Five particles with softened gravity: the lowest level of each permutation symmetry

Five particles of equal mass move in the three-dimensional continuum at zero total momentum, with H = Σpᵢ²/2m + Σv(rᵢⱼ) over 10 pairs and v(r) = −erf(r)/r. Units are ħ = m = 1. Functions of their positions are sorted by Young diagrams, from the symmetric [5] to the antisymmetric [1,1,1,1,1]. Bound the bottom E of the spectrum for each diagram. Which orderings follow?

Bounds and ranges are rounded outwards (lower ends down, upper ends up). Gaps come from the printed numbers.

Pairs. At zero total momentum H is the sum over pairs of ap² + v with a = 2/5 (Hall–Post), so an even pair is above that operator's lowest even level, and an odd pair above its lowest odd one (0 if there is none). These are at least −0.3763 and −0.1513. On average, even pairs outnumber odd ones by the diagram's content, Σ(column − row).
Stars. H is also half the sum, over each choice of a central particle, of the others moving independently around it in ap² + v with a = 1/4 (Lévy-Leblond). They must fill its levels as if each column of the diagram were one kind of fermion. Let Fₙ be the sum of the lowest n states; labels such as 1p count the levels within a partial wave. A column of length n then contributes [(5 − n)Fₙ + nFₙ₋₁]/2. The lowest states are at or above −0.4742 (1s) and −0.2276 (1p ×3).
diagram | content | even, odd pairs | pairs: E ≥
[5] | 10 | 10, 0 | −3.763
[4,1] | 5 | 7.5, 2.5 | −3.201
[3,2] | 2 | 6, 4 | −2.863
[3,1,1] | 0 | 5, 5 | −2.638
[2,2,1] | −2 | 4, 6 | −2.413
[2,1,1,1] | −5 | 2.5, 7.5 | −2.076
[1,1,1,1,1] | −10 | 0, 10 | −1.513
Stars beat pairs for none of these; for [1,1,1,1,1] they give 2.5 F₄ ≥ −2.893.

Upper bounds come from one determinant for each column, a product that has exactly that symmetry because the columns fill nested sets of oscillator orbitals, the lowest being exp(−r²/2s), filled in the order x, y, z, xx, xy, xz, yy, …. With Q quanta, their internal kinetic energy is (Q + 6)/2s, and their potential energy is a sum of Talmi integrals Iₖ, the means of v in the densities r²ᵏ exp(−r²/2s). As v is concave in r², any tangent α + λr² lies above it, and that solvable problem bounds E from the same side (envelope theory). The gap to the best lower bound is relative to the size of the lower bound.
diagram | Q | ⟨V⟩ | s | E ≤ | envelope: E ≤ | gap
[5] | 0 | 10I₀ | 1.41 | −3.645 | −2.732 | 3.1%
[4,1] | 1 | (15/2)I₀ + (5/2)I₁ | 1.74 | −2.974 | −2.038 | 7.1%
[3,2] | 2 | (23/4)I₀ + (7/2)I₁ + (3/4)I₂ | 2.17 | −2.426 | −1.562 | 15%
[3,1,1] | 2 | 5I₀ + 5I₁ | 2.18 | −2.378 | −1.562 | 9.9%
[2,2,1] | 3 | (7/2)I₀ + (11/2)I₁ + I₂ | 2.77 | −1.916 | −1.234 | 21%
[2,1,1,1] | 3 | (5/2)I₀ + (15/2)I₁ | 2.79 | −1.853 | −1.234 | 11%
[1,1,1,1,1] | 5 | (81/8)I₁ − (11/4)I₂ + (21/8)I₃ | 4.68 | −1.207 | −0.826 | 20%

What follows. The bounds order 18 of the 21 pairs of diagrams, through chains of these steps: [5] is below [4,1]; [4,1] is below [3,2] and [3,1,1]; [3,2] is below [2,2,1] and [2,1,1,1]; [3,1,1] is below [2,1,1,1]; [2,2,1] and [2,1,1,1] are below [1,1,1,1,1]. The step from [5] to [4,1] costs between 0.44 and 0.79.